Is there a bond in the 12oδ state of CH⁶⁺?

An electron in ℝ³ has H = −½Δ − 6/r_A − 1/r_B in atomic units, with A and B fixed R apart. In ξ = (r_A+r_B)/R and η = (r_B−r_A)/R, the level that becomes 12o in the united atom, 12oδ, has axial angular momentum m = 2, no node in ξ and 9 nodes in η. With its energy E(R), does W = E + 6/R have a well, or dip under its limit at infinite R?

Bounds are rounded outwards (lower ones down, upper ones up), with the well's depth rounded down and distances after "good to" up. The percentage comes from the printed numbers.

The levels 3dδ, 4fδ, … differ only in η nodes and never cross. At large R the first 9 go to A's n = 3 to 11, so 12oδ ends at −1/8 on A, with n = 12 and parabolic numbers n₁ = 0, n₂ = 9. There W ≈ −1/8 + 5/R − 27/R² − 686/R³ (uncertified), which repels at long range through the charges 1 and 5 of the fragments.

With E = −2p²/R², 2r_Ar_B(H−E) is the sum of X = −∂(ξ²−1)∂ + 4/(ξ²−1) + p²(ξ²−1) − 7Rξ on ξ > 1 and Y = −∂(1−η²)∂ + 4/(1−η²) + p²(1−η²) − 5Rη on |η| < 1. X's lowest eigenvalue α and Y's tenth β grow with p and cancel at the level, so 12oδ lies above a trial energy exactly when α + β > 0 there. On Laguerre and Legendre series, X and Y are diagonal plus a sum of squares. Dropping the squares beyond a cut gives exact floors under α and β, and zeroing the coefficients beyond it gives ceilings.
An uncertified scan of the curve suggests three distances, and their energies the trial value W = −0.0576, where p² = 3R + 0.0288R²:
R = 54, p² ≈ 245.98: α ≥ −323.51 and β ≥ 323.52, so α + β ≥ 0.01.
R = 56, p² ≈ 258.32: α ≤ −335.62 and β ≤ 335.60, so α + β ≤ −0.02.
R = 58, p² ≈ 270.88: α ≥ −347.74 and β ≥ 347.75, so α + β ≥ 0.01.
So W is under −0.0576 at 56 but above it at 54 and 58, and has a minimum between. Shorter cuts at N Laguerre and L Legendre terms show how many that takes:
N | L | W(54) ≥ | W(56) ≤ | W(58) ≥ | well? | time
2 | 17 | −0.183008 | −0.048008 | −0.264111 | undecided | 10 ms
3 | 19 | −0.136819 | −0.055142 | −0.153699 | undecided | 20 ms
3 | 21 | −0.073282 | −0.056905 | −0.105669 | undecided | 20 ms
3 | 24 | −0.059102 | −0.057493 | −0.059577 | undecided | 20 ms
4 | 27 | −0.057612 | −0.057625 | −0.057633 | undecided | 30 ms
5 | 30 | −0.057585 | −0.057628 | −0.057590 | yes | 20 ms

Closer triples narrow it. W(55.6) is at least 8.7×10⁻⁷ under W(55.4) and 1.6×10⁻⁷ under W(55.8). W(55.66) is at least 7.7×10⁻⁹ under W(55.64) and 2.3×10⁻⁹ under W(55.68). So a minimum lies within 0.02 of 55.66, where W ≤ −0.0576302.

Here are more enclosures along 12oδ. The kinetic energy T, and W's slope, which the virial theorem gives as −(W+T)/R from unrounded values, are uncertified.
R | E | W + 1/8 | T | slope
33 | [−0.1940, −0.1939] | [0.1128, 0.1130] | 0.195 | −0.0055
45 | [−0.18477, −0.18476] | [0.07356, 0.07358] | 0.124 | −0.0016
55.6 | [−0.165544, −0.165543] | [0.067369, 0.067371] | 0.0577 | −1.7×10⁻⁶
59.4 | [−0.158579, −0.158578] | [0.067431, 0.067433] | 0.0576 | −6.4×10⁻⁷
70 | [−0.14814, −0.14813] | [0.06257, 0.06259] | 0.109 | −0.00067
89 | [−0.1411, −0.1410] | [0.0513, 0.0515] | 0.118 | −0.00050
140 | [−0.1339, −0.1338] | [0.0339, 0.0341] | 0.123 | −0.00023

To cover the gaps between these points, note that the product RE falls as R grows, with slope −T. So a floor under E at R keeps W ≥ −0.05768 inwards as far as (RE + 6)/(−0.05768):
E(59.4) ≥ −0.15858 gives RW ≥ −3.419652, good to 59.29.
E(59.29) ≥ −0.15877 gives RW ≥ −3.4134733, good to 59.18.
E(59.18) ≥ −0.15896 gives RW ≥ −3.4072528, good to 59.08.
E(59.08) ≥ −0.15913 gives RW ≥ −3.4014004, good to 58.98.
E(58.98) ≥ −0.15931 gives RW ≥ −3.3961038, good to 58.88.
E(58.88) ≥ −0.15948 gives RW ≥ −3.3901824, good to 58.78.
E(58.78) ≥ −0.15965 gives RW ≥ −3.384227, good to 58.68.
E(58.68) ≥ −0.15983 gives RW ≥ −3.3788244, good to 58.58.
E(58.58) ≥ −0.16001 gives RW ≥ −3.3733858, good to 58.485.
E(58.485) ≥ −0.16017 gives RW ≥ −3.36754245, good to 58.39.
In all, 106 steps reach 0, the shortest 0.047 long at R = 55.8. W ≥ −0.05764 takes 283 steps (4.8 s). W ≥ −0.057632 takes 709 steps (15 s).

So the least W for R ≤ 59.4 is in [−0.057632, −0.0576302], a gap of 2.9% of the depth 6.17×10⁻⁵ that comes next. Leaving the well outwards costs at least 6.17×10⁻⁵ hartree, as W(59.4) ≥ −0.0575685. Its bottom is at least 0.067 above −1/8, so this well is only metastable.